Anticommuting sets for ten Majorana fermions with six couplings

The γᵢ are Hermitian, with γᵢγⱼ + γⱼγᵢ = 2δᵢⱼ, and act on 32 states, of both fermion parities. A string is a Hermitian product such as iγ₁γ₂, and squares to 1. Enclose the lowest eigenvalue E₀ of
  (a) H = 3γ₁γ₅γ₆γ₇ + γ₂γ₃γ₄γ₆ + γ₂γ₅γ₉γ₁₀ + γ₃γ₄γ₆γ₈ + 3γ₃γ₆γ₉γ₁₀ − γ₄γ₅γ₈γ₉
  (b) H = −2γ₁γ₅γ₆γ₇ − 2γ₂γ₃γ₄γ₆ + 2γ₂γ₅γ₉γ₁₀ + 2γ₃γ₄γ₆γ₈ + 2γ₃γ₆γ₉γ₁₀ + γ₄γ₅γ₈γ₉
  (c) H = −γ₁γ₅γ₆γ₇ − 2γ₂γ₃γ₄γ₆ + γ₂γ₅γ₉γ₁₀ + 2γ₃γ₄γ₆γ₈ − γ₃γ₆γ₉γ₁₀ + 2γ₄γ₅γ₈γ₉

Bounds are rounded outwards (lower ones down, upper ones up). Percentages come from the rounded numbers as printed.

(a) Giving each term its own lowest eigenvalue, E₀ ≥ −10. These terms anticommute:
  γ₁γ₅γ₆γ₇ with γ₂γ₃γ₄γ₆, γ₂γ₅γ₉γ₁₀, γ₃γ₄γ₆γ₈, γ₃γ₆γ₉γ₁₀, γ₄γ₅γ₈γ₉
  γ₂γ₃γ₄γ₆ with γ₂γ₅γ₉γ₁₀, γ₃γ₄γ₆γ₈, γ₄γ₅γ₈γ₉
  γ₃γ₆γ₉γ₁₀ with γ₄γ₅γ₈γ₉
A sum Σ aP of mutually anticommuting strings squares to Σ a², so it is at least −√(Σ a²). Splitting the terms into such groups,
  γ₂γ₃γ₄γ₆ + γ₃γ₄γ₆γ₈ ≥ −√(1 + 1) = −√2
  3γ₁γ₅γ₆γ₇ − γ₄γ₅γ₈γ₉ + 3γ₃γ₆γ₉γ₁₀ ≥ −√(9 + 1 + 9) = −√19
  γ₂γ₅γ₉γ₁₀ ≥ −1
and E₀ ≥ −1 − √2 − √19 ≥ −6.7732.

Putting a = ⟨P⟩ gives Σ⟨P⟩² ≤ 1 on any such set. These inequalities can be added with weights, even where the sets overlap. The weighted sets
  1 × {γ₁γ₅γ₆γ₇, γ₂γ₃γ₄γ₆, γ₃γ₄γ₆γ₈}
  1 × {γ₁γ₅γ₆γ₇, γ₂γ₃γ₄γ₆, γ₂γ₅γ₉γ₁₀}
  3 × {γ₁γ₅γ₆γ₇, γ₃γ₆γ₉γ₁₀, γ₄γ₅γ₈γ₉}
add up to 5⟨γ₁γ₅γ₆γ₇⟩² + 2⟨γ₂γ₃γ₄γ₆⟩² + ⟨γ₂γ₅γ₉γ₁₀⟩² + ⟨γ₃γ₄γ₆γ₈⟩² + 3⟨γ₃γ₆γ₉γ₁₀⟩² + 3⟨γ₄γ₅γ₈γ₉⟩² ≤ 5. By Cauchy–Schwarz, with each squared coupling divided by its coefficient in that sum,
  ⟨H⟩² ≤ 5·(9/5 + 1/2 + 1 + 1 + 9/3 + 1/3) = 229/6,
so E₀ ≥ −6.1780.

For an upper bound, start from the uniform mixture with γ₃γ₄γ₆γ₈ = γ₂γ₅γ₉γ₁₀ = γ₃γ₆γ₉γ₁₀ = −1. With c = cos θ and s = sin θ, U = exp(iθG/2) has U†PU = cP + i·sPG if P anticommutes with G. Apply U in turn for
  G = iγ₁γ₃γ₄γ₅γ₇γ₈, c₁ = 15/17, s₁ = 8/17
  G = iγ₂γ₈, c₂ = 15/17, s₂ = 8/17
  G = iγ₃γ₄γ₅γ₆γ₈γ₁₀, c₃ = 24/25, s₃ = 7/25
Only products of the fixed strings have nonzero means in the starting state, so ⟨γ₁γ₅γ₆γ₇⟩ = −s₁ = −8/17, ⟨γ₂γ₃γ₄γ₆⟩ = −c₁s₂c₃ = −576/1445, ⟨γ₂γ₅γ₉γ₁₀⟩ = ⟨γ₃γ₄γ₆γ₈⟩ = −c₁c₂ = −225/289, ⟨γ₃γ₆γ₉γ₁₀⟩ = −c₁c₃ = −72/85, ⟨γ₄γ₅γ₈γ₉⟩ = c₁s₃ = 21/85. This gives ⟨H⟩ = 3·(−8/17) − 576/1445 − 225/289 − 225/289 + 3·(−72/85) − 21/85 = −1779/289 ≤ −6.1557.

Hence −6.1780 ≤ E₀ ≤ −6.1557, a gap of 0.36% of the trial energy's depth below the spectrum's mean (at 0). Numerically (uncertified) E₀ ≈ −6.1644, so the lower bound has 61% of the slack.

(b) Term by term, E₀ ≥ −11. Grouping the terms,
  −2γ₂γ₃γ₄γ₆ − 2γ₁γ₅γ₆γ₇ + 2γ₃γ₄γ₆γ₈ ≥ −√(4 + 4 + 4) = −2√3
  γ₄γ₅γ₈γ₉ + 2γ₃γ₆γ₉γ₁₀ ≥ −√(1 + 4) = −√5
  2γ₂γ₅γ₉γ₁₀ ≥ −2
and E₀ ≥ −2 − 2√3 − √5 ≥ −7.7002.

The weighted sets
  1 × {γ₁γ₅γ₆γ₇, γ₂γ₃γ₄γ₆, γ₃γ₄γ₆γ₈}
  1 × {γ₁γ₅γ₆γ₇, γ₂γ₃γ₄γ₆, γ₂γ₅γ₉γ₁₀}
  1 × {γ₁γ₅γ₆γ₇, γ₃γ₆γ₉γ₁₀, γ₄γ₅γ₈γ₉}
add up to 3⟨γ₁γ₅γ₆γ₇⟩² + 2⟨γ₂γ₃γ₄γ₆⟩² + ⟨γ₂γ₅γ₉γ₁₀⟩² + ⟨γ₃γ₄γ₆γ₈⟩² + ⟨γ₃γ₆γ₉γ₁₀⟩² + ⟨γ₄γ₅γ₈γ₉⟩² ≤ 3. By Cauchy–Schwarz,
  ⟨H⟩² ≤ 3·(4/3 + 4/2 + 4 + 4 + 4 + 1) = 49,
so E₀ ≥ −7.

For an upper bound, start from the uniform mixture with γ₃γ₄γ₆γ₈ = γ₂γ₅γ₉γ₁₀ = γ₃γ₆γ₉γ₁₀ = −1. Apply U in turn for
  G = iγ₂γ₈, c₁ = 15/17, s₁ = −8/17
  G = iγ₁γ₃γ₅γ₇γ₉γ₁₀, c₂ = 24/25, s₂ = 7/25
  G = iγ₃γ₄γ₅γ₆γ₈γ₁₀, c₃ = 24/25, s₃ = −7/25
Then ⟨γ₁γ₅γ₆γ₇⟩ = s₂ = 7/25, ⟨γ₂γ₃γ₄γ₆⟩ = −s₁c₂c₃ = 4608/10625, ⟨γ₂γ₅γ₉γ₁₀⟩ = ⟨γ₃γ₄γ₆γ₈⟩ = −c₁c₂ = −72/85, ⟨γ₃γ₆γ₉γ₁₀⟩ = −c₂c₃ = −576/625, ⟨γ₄γ₅γ₈γ₉⟩ = c₂s₃ = −168/625. This gives ⟨H⟩ = −2·(7/25) − 2·(4608/10625) + 2·(−72/85) + 2·(−72/85) + 2·(−576/625) − 168/625 ≤ −6.9276.

Hence −7 ≤ E₀ ≤ −6.9276, a gap of 1.0% of the trial energy's depth below the spectrum's mean (at 0). Numerically E₀ ≈ −6.9711, so the upper bound has 60% of the slack.

(c) Term by term, E₀ ≥ −9. Grouping the terms,
  −2γ₂γ₃γ₄γ₆ − γ₁γ₅γ₆γ₇ + 2γ₃γ₄γ₆γ₈ ≥ −√(4 + 1 + 4) = −3
  2γ₄γ₅γ₈γ₉ − γ₃γ₆γ₉γ₁₀ ≥ −√(4 + 1) = −√5
  γ₂γ₅γ₉γ₁₀ ≥ −1
and E₀ ≥ −4 − √5 ≥ −6.2361.

The weighted sets
  6 × {γ₁γ₅γ₆γ₇, γ₂γ₃γ₄γ₆, γ₃γ₄γ₆γ₈}
  1 × {γ₁γ₅γ₆γ₇, γ₂γ₃γ₄γ₆, γ₄γ₅γ₈γ₉}
  3 × {γ₁γ₅γ₆γ₇, γ₂γ₃γ₄γ₆, γ₂γ₅γ₉γ₁₀}
  5 × {γ₁γ₅γ₆γ₇, γ₃γ₆γ₉γ₁₀, γ₄γ₅γ₈γ₉}
add up to 15⟨γ₁γ₅γ₆γ₇⟩² + 10⟨γ₂γ₃γ₄γ₆⟩² + 3⟨γ₂γ₅γ₉γ₁₀⟩² + 6⟨γ₃γ₄γ₆γ₈⟩² + 5⟨γ₃γ₆γ₉γ₁₀⟩² + 6⟨γ₄γ₅γ₈γ₉⟩² ≤ 15. By Cauchy–Schwarz,
  ⟨H⟩² ≤ 15·(1/15 + 4/10 + 1/3 + 4/6 + 1/5 + 4/6) = 35,
so E₀ ≥ −√35 ≥ −5.9161.

For an upper bound, start from the uniform mixture with γ₃γ₄γ₆γ₈ = γ₄γ₅γ₈γ₉ = γ₂γ₅γ₉γ₁₀ = −1. Apply U in turn for
  G = iγ₂γ₈, c₁ = 12/13, s₁ = −5/13
  G = iγ₃γ₄γ₅γ₆γ₈γ₁₀, c₂ = 12/13, s₂ = −5/13
  G = iγ₁γ₂γ₆γ₇γ₉γ₁₀, c₃ = 40/41, s₃ = −9/41
Then ⟨γ₁γ₅γ₆γ₇⟩ = −c₁s₃ = 108/533, ⟨γ₂γ₃γ₄γ₆⟩ = −s₁c₂ = 60/169, ⟨γ₂γ₅γ₉γ₁₀⟩ = ⟨γ₃γ₄γ₆γ₈⟩ = −c₁c₃ = −480/533, ⟨γ₃γ₆γ₉γ₁₀⟩ = −c₁s₂c₃ = 2400/6929, ⟨γ₄γ₅γ₈γ₉⟩ = −c₁c₂c₃ = −5760/6929. This gives ⟨H⟩ = −108/533 − 2·(60/169) − 480/533 + 2·(−480/533) − 2400/6929 + 2·(−5760/6929) ≤ −5.6233.

Hence −5.9161 ≤ E₀ ≤ −5.6233, a gap of 5.2% of the trial energy's depth below the spectrum's mean (at 0). Numerically E₀ ≈ −5.7446, so the lower bound has 59% of the slack.